Temple's inequality for a quartic-plus-octic potential in two dimensions

(a) A particle in two dimensions has H = −∇² + V with V = r⁸/4 − r⁴/2 (ħ²/2m = 1). E₀ is its lowest energy. Enclose E₀ from the mean and variance of H in simple states, with a proved bound on the next level.
(b) E₀ is its lowest energy with angular momentum ℓ = 1. The rest is as in (a).
(c) E₀ is its lowest energy with angular momentum ℓ = 3. The rest is as in (a).

Bounds are rounded outwards (lower ones down, upper ones up), and energy variances are rounded up. Gaps and percentages come from the rounded numbers as printed.

(a) The ground state has no node, so work among radial states. Here ∇²ψ = ψ″ + ψ′/r, with weight r.

Let E₁ be the next level in this sector. The harmonic potential V₀ = 4r² has levels eₙ = 2(4n + 2). Since
  V − V₀ + 31/5 = r⁸/4 − r⁴/2 − 4r² + 31/5 = (1/4)(r⁴ − 13/4)² + (9/8)(r² − 16/9)² + 11/2880 ≥ 0
min–max gives E₁ ≥ 12 − 31/5 = 29/5.

If E₁ ≥ ρ, then (H − E₀)(H − ρ) ≥ 0, so a state of mean energy η < ρ and variance σ² gives Temple's bounds η − σ²/(ρ − η) ≤ E₀ ≤ η. Take ρ = 29/5.

For ψ = φ = e^(−r²), (H − 4)ψ = (r⁸/4 − r⁴/2 − 4r²)φ. Averaging over the normalized φ², ⟨rⁿ⁺²⟩/⟨rⁿ⟩ = (n + 2)/4, so ⟨r²⟩ = 1/2, ⟨r⁴⟩ = 1/2, ⟨r⁶⟩ = 3/4, ⟨r⁸⟩ = 3/2, ⟨r¹⁰⟩ = 15/4, ⟨r¹²⟩ = 45/4 and ⟨r¹⁶⟩ = 315/2. Then
  (ψ, (H − 4)ψ) = ⟨r⁸/4 − r⁴/2 − 4r²⟩ = 3/8 − 1/4 − 2 = −15/8
  ‖(H − 4)ψ‖² = ⟨r¹⁶/16 − r¹²/4 − 2r¹⁰ + r⁸/4 + 4r⁶ + 16r⁴⟩ = 315/32 − 45/16 − 15/2 + 3/8 + 3 + 8 = 349/32
so η = 4 − 15/8 = 17/8 and σ² = 349/32 − (15/8)² = 473/64. Thus E₀ ≥ 17/8 − (473/64)/(29/5 − 17/8) = 67/588 > 0.11.

For ψ = (1 + r²)φ with φ = e^(−3r²/2), (H − 2)ψ = (r¹⁰/4 + r⁸/4 − r⁶/2 − 19r⁴/2 + 7r²)φ. Averaging over the normalized φ², ⟨rⁿ⁺²⟩/⟨rⁿ⟩ = (n + 2)/6, so ⟨r²⟩ = 1/3, ⟨r⁴⟩ = 2/9, ⟨r⁶⟩ = 2/9, ⟨r⁸⟩ = 8/27, ⟨r¹⁰⟩ = 40/81, ⟨r¹²⟩ = 80/81, ⟨r¹⁴⟩ = 560/243, ⟨r¹⁶⟩ = 4480/729, ⟨r¹⁸⟩ = 4480/243 and ⟨r²⁰⟩ = 44800/729. Then
  ‖ψ‖² = ⟨r⁴ + 2r² + 1⟩ = 2/9 + 2/3 + 1 = 17/9
  (ψ, (H − 2)ψ) = ⟨r¹²/4 + r¹⁰/2 − r⁸/4 − 10r⁶ − 5r⁴/2 + 7r²⟩ = 20/81 + 20/81 − 2/27 − 20/9 − 5/9 + 7/3 = −2/81
  ‖(H − 2)ψ‖² = ⟨r²⁰/16 + r¹⁸/8 − 3r¹⁶/16 − 5r¹⁴ − r¹² + 13r¹⁰ + 333r⁸/4 − 133r⁶ + 49r⁴⟩ = 2800/729 + 560/243 − 280/243 − 2800/243 − 80/81 + 520/81 + 74/3 − 266/9 + 98/9 = 3574/729
so η = 2 + (−2/81)/(17/9) = 304/153 and σ² = (3574/729)/(17/9) − (2/153)² < 2.6. Thus E₀ ≥ 304/153 − 2.6/(29/5 − 304/153) > 1.30.

So 1.30 ≤ E₀ ≤ 1.99, a gap of 34% of the zero-point energy (2.02). Numerically (uncertified) E₀ ≈ 1.769. On the same scale the lower bounds 0.11 and 1.30 miss it by 82% and 23%, and the upper bounds 2.13 and 1.99 by 18% and 11%. With the numerical E₁ ≈ 9.413 for ρ, the last state would give about 1.637 (uncertified).

(b) Writing ψ = re^(iθ)f(r) makes f a radial function in 4 dimensions, with ∇²f = f″ + 3f′/r and weight r³.

The harmonic potential V₀ = 4r² has levels eₙ = 2(4n + 4). Since
  V − V₀ + 31/5 = r⁸/4 − r⁴/2 − 4r² + 31/5 = (1/4)(r⁴ − 13/4)² + (9/8)(r² − 16/9)² + 11/2880 ≥ 0
min–max gives E₁ ≥ 16 − 31/5 = 49/5.

Take ρ = 49/5.

For f = (1 + r²)φ with φ = e^(−3r²/2), (H − 5)f = (r¹⁰/4 + r⁸/4 − r⁶/2 − 19r⁴/2 + 10r² − 1)φ. Averaging over the normalized φ², ⟨rⁿ⁺²⟩/⟨rⁿ⟩ = (n + 4)/6, so ⟨r²⟩ = 2/3, ⟨r⁴⟩ = 2/3, ⟨r⁶⟩ = 8/9, ⟨r⁸⟩ = 40/27, ⟨r¹⁰⟩ = 80/27, ⟨r¹²⟩ = 560/81, ⟨r¹⁴⟩ = 4480/243, ⟨r¹⁶⟩ = 4480/81, ⟨r¹⁸⟩ = 44800/243 and ⟨r²⁰⟩ = 492800/729. Then
  ‖f‖² = ⟨r⁴ + 2r² + 1⟩ = 2/3 + 4/3 + 1 = 3
  (f, (H − 5)f) = ⟨r¹²/4 + r¹⁰/2 − r⁸/4 − 10r⁶ + r⁴/2 + 9r² − 1⟩ = 140/81 + 40/27 − 10/27 − 80/9 + 1/3 + 6 − 1 = −58/81
  ‖(H − 5)f‖² = ⟨r²⁰/16 + r¹⁸/8 − 3r¹⁶/16 − 5r¹⁴ + r¹²/2 + 14r¹⁰ + 319r⁸/4 − 189r⁶ + 119r⁴ − 20r² + 1⟩ = 30800/729 + 5600/243 − 280/27 − 22400/243 + 280/81 + 1120/27 + 3190/27 − 168 + 238/3 − 40/3 + 1 = 18101/729
so η = 5 + (−58/81)/3 = 1157/243 and σ² = (18101/729)/3 − (58/243)² < 8.22. Thus E₀ ≥ 1157/243 − 8.22/(49/5 − 1157/243) > 3.12.

So 3.12 ≤ E₀ ≤ 4.77, a gap of 34% of the height above the bottom of the well (4.81). Numerically (uncertified) E₀ ≈ 4.560. On the same scale the lower bound misses it by 30%, and the upper by 4.4%. With the numerical E₁ ≈ 14.84 for ρ, this state would give about 3.946 (uncertified).

(c) Writing ψ = r³e^(3iθ)f(r) makes f a radial function in 8 dimensions, with ∇²f = f″ + 7f′/r and weight r⁷.

The harmonic potential V₀ = 9r² has levels eₙ = 3(4n + 8). Since
  V − V₀ + 131/8 = r⁸/4 − r⁴/2 − 9r² + 131/8 = (1/4)(r⁴ − 5)² + 2(r² − 9/4)² ≥ 0
min–max gives E₁ ≥ 36 − 131/8 = 157/8.

Take ρ = 157/8.

For f = φ = e^(−3r²/2), (H − 24)f = (r⁸/4 − r⁴/2 − 9r²)φ. Averaging over the normalized φ², ⟨rⁿ⁺²⟩/⟨rⁿ⟩ = (n + 8)/6, so ⟨r²⟩ = 4/3, ⟨r⁴⟩ = 20/9, ⟨r⁶⟩ = 40/9, ⟨r⁸⟩ = 280/27, ⟨r¹⁰⟩ = 2240/81, ⟨r¹²⟩ = 2240/27 and ⟨r¹⁶⟩ = 246400/243. Then
  (f, (H − 24)f) = ⟨r⁸/4 − r⁴/2 − 9r²⟩ = 70/27 − 10/9 − 12 = −284/27
  ‖(H − 24)f‖² = ⟨r¹⁶/16 − r¹²/4 − 9r¹⁰/2 + r⁸/4 + 9r⁶ + 81r⁴⟩ = 15400/243 − 560/27 − 1120/9 + 70/27 + 40 + 180 = 34210/243
so η = 24 − 284/27 = 364/27 and σ² = 34210/243 − (284/27)² = 21974/729. Thus E₀ ≥ 364/27 − (21974/729)/(157/8 − 364/27) > 8.5.

So 8.5 ≤ E₀ ≤ 13.5, a gap of 39% of the height above the bottom of the well (12.8). Numerically (uncertified) E₀ ≈ 12.55. On the same scale the lower bound misses it by 32%, and the upper by 7.4%. With the numerical E₁ ≈ 27.30 for ρ, this state would give about 11.30 (uncertified).